A moment bootstrap for the infinite-U Hubbard model on the Lieb lattice at n = 4/9

Spin-½ electrons move on an infinite two-dimensional lattice with sites A, B and C in each cell, and the operators c are projected so that no site is doubly occupied. Each cell's bonds, with the far end's cell offset in brackets, are A–B, A–C, B–A(1,0), C–A(0,1). Coordination numbers are 4 for A, and 2 for B and C.

  H = −Σ_bonds t T_ij,

with T_ij = Σ_σ (c†_iσ c_jσ + h.c.) and n_i = n_i↑ + n_i↓. Here t = 1. There are n = 4/9 electrons per site, or 4/3 per cell, and e is the ground-state energy per site. Which families of operators raise the lower bound on e most?

Bounds on e are rounded outwards (lower ones down, upper ones up). Gaps and percentages come from the rounded bounds.

For any operators O_a, the matrix ⟨O_a† O_b⟩ is positive semidefinite. The expectation values (moments) of a ground state averaged over the symmetries of H obey this. So the least energy of all symmetric moments that do, and that have the given density, is a lower bound, which a sum of squares certifies. Sites are named by position, so B10 is site B of cell (1,0). The equations of motion
  [c↑(A11), H] = −[c↑(B01) + c↑(C10) + c↑(B11) + c↑(C11)] + 0.5 n(A11) [c↑(B01) + c↑(C10) + c↑(B11) + c↑(C11)] − (S(A11)·σ [c(B01) + c(C10) + c(B11) + c(C11)])↑,
  [c↑(B00), H] = −[c↑(A00) + c↑(A10)] + 0.5 n(B00) [c↑(A00) + c↑(A10)] − (S(B00)·σ [c(A00) + c(A10)])↑
suggest which O to try, with S_i the spin at i and σ the Pauli matrices.

Positive density matrices on single bonds, kept throughout, give e ≥ −1.2571. At that optimum the amplitudes g = ⟨c†_i↑ c_j↑⟩ around site A have Σg² = 4 × 0.2357² ≈ 0.222, about at Pauli's limit ⟨n↑⟩(1 − ⟨n↑⟩) = 0.333 × 0.667 ≈ 0.222. Operators are taken from windows: those of radius 0 to 5, counted in bonds, around the site B00 hold 1, 3, 9, 15, 31 and 41 sites. Taking as O every c_i and c†_i in the largest window gives −0.9247. That optimum has Σg² = 4 × 0.173² ≈ 0.120. The site is empty, spin up or spin down with probabilities 0.404, 0.298 and 0.298, and Cauchy–Schwarz limits Σg² to 0.404 × 0.298 ≈ 0.120. With windows of radius 0, 1, 2, 3 and 5 this bound is −1.2571, −1.2373, −0.9586, −0.9356 and −0.9247.

Upper bounds come from trial states. Uncorrelated sites, filled at random, have energy 0. A Fermi sea with one fixed spin direction on each site (a net spin of 0.22 per site) gives e ≤ −0.6387. Separate strips holding 11/12 of the bonds, in matrix-product states of bond dimension 120, give e ≤ −0.6572. A gap is the distance from a lower bound to −0.6572, relative to the energy 0.6572 gained over the uncorrelated sites.

Each round now tries every remaining family and keeps the best. One-site operators fill the window of radius 4, and the others that of radius 3, which has 14 bonds. Here a pair i, j is a bond; a triple i, j, k is any three connected sites; l is two bonds from i; ñ_i = n_i − 2/3. Adjoints and all spin components are included. The 5-site ρ is the density matrix of the sites B01 C10 A11 B11 C11. A ground state also has ⟨[H, O]⟩ = 0, which is tried for number-conserving O of low degree whose equation needs no new moments. Trials above a size limit were skipped. Each entry is the rise of the rounded lower bound, in percent of the distance 0.2675 from −0.9247 to the upper bound, and 0 stands for anything under 0.05.
family | new moments at first | round 1 | round 2 | round 3 | round 4
{n_i, S_i, c†_i c_j} | 210 | 52.4 | 0.8 | 2.8 | 0
c_i c_j | 38 | 0 | 0.8 | 0.3 | 0
ñ_i c_j | 152 | 47.1 | 2.9 | 4.1 | kept
S_i c_j | 211 | 63.0 | kept | kept | kept
ñ_i ñ_j | 22 | 0 | 0 | 0 | 0
c†_i c_j c_k | 1449 | 43.2 | not tried | not tried | not tried
ñ_i ñ_j c_k | 517 | 6.5 | 0.9 | not tried | not tried
c_i c_j c_k | 205 | 0 | 0 | 0.4 | 0
c†_i c_l | 127 | 0 | 0 | 0 | 0
S_i c_l | 359 | 6.6 | 3.1 | kept | kept
5-site ρ | 111 | 53.9 | 1.4 | 3.2 | 0.4
⟨[H, O]⟩ = 0 | 0 | no equations | 0.4 | 0 | 0
Once S_i c_l is in, the gain from {n_i, S_i, c†_i c_j} grows from 0.8% to 2.8%. Once S_i c_l is in, the gain from 5-site ρ grows from 1.4% to 3.2%. Most of what 5-site ρ offered in round 1 is also supplied by S_i c_j. Most of what {n_i, S_i, c†_i c_j} offered in round 1 is also supplied by S_i c_j.

In the ladder each row adds to those above it. The last columns are some uncertified means at one optimum. Sums and limits use their unrounded values.
added | moments | largest matrix | seconds for this solve alone | lower bound | gap | T_ij | S_i·S_j | Σg² | its Cauchy–Schwarz limit
bonds only | 5 | 2 | <0.1 | −1.2571 | 91% | 0.943 | 0.000 | 0.222 | 0.111
c_i | 49 | 41 | <0.1 | −0.9247 | 41% | 0.693 | −0.017 | 0.120 | 0.120
S_i c_j | 260 | 69 | 0.2 | −0.7562 | 15% | 0.567 | −0.042 | 0.080 | 0.125
S_i c_l | 875 | 111 | 2 | −0.7479 | 14% | 0.561 | −0.047 | 0.079 | 0.125
ñ_i c_j | 1245 | 139 | 4 | −0.7369 | 12% | 0.553 | −0.042 | 0.076 | 0.125
5-site ρ | 1318 | 139 | 6 | −0.7358 | 12% | 0.552 | −0.042 | 0.076 | 0.125

From the bound −0.7358 after round 4, leaving out c_i costs 0.0530; S_i c_j costs 0.0182; S_i c_l costs 0.0102; ñ_i c_j costs 0.0036; 5-site ρ costs 0.0011.

Result: −0.7358 ≤ e ≤ −0.6572, a gap of 12%. The best mean-field energy found, −0.6387, is too high by 0.0185 to 0.0971.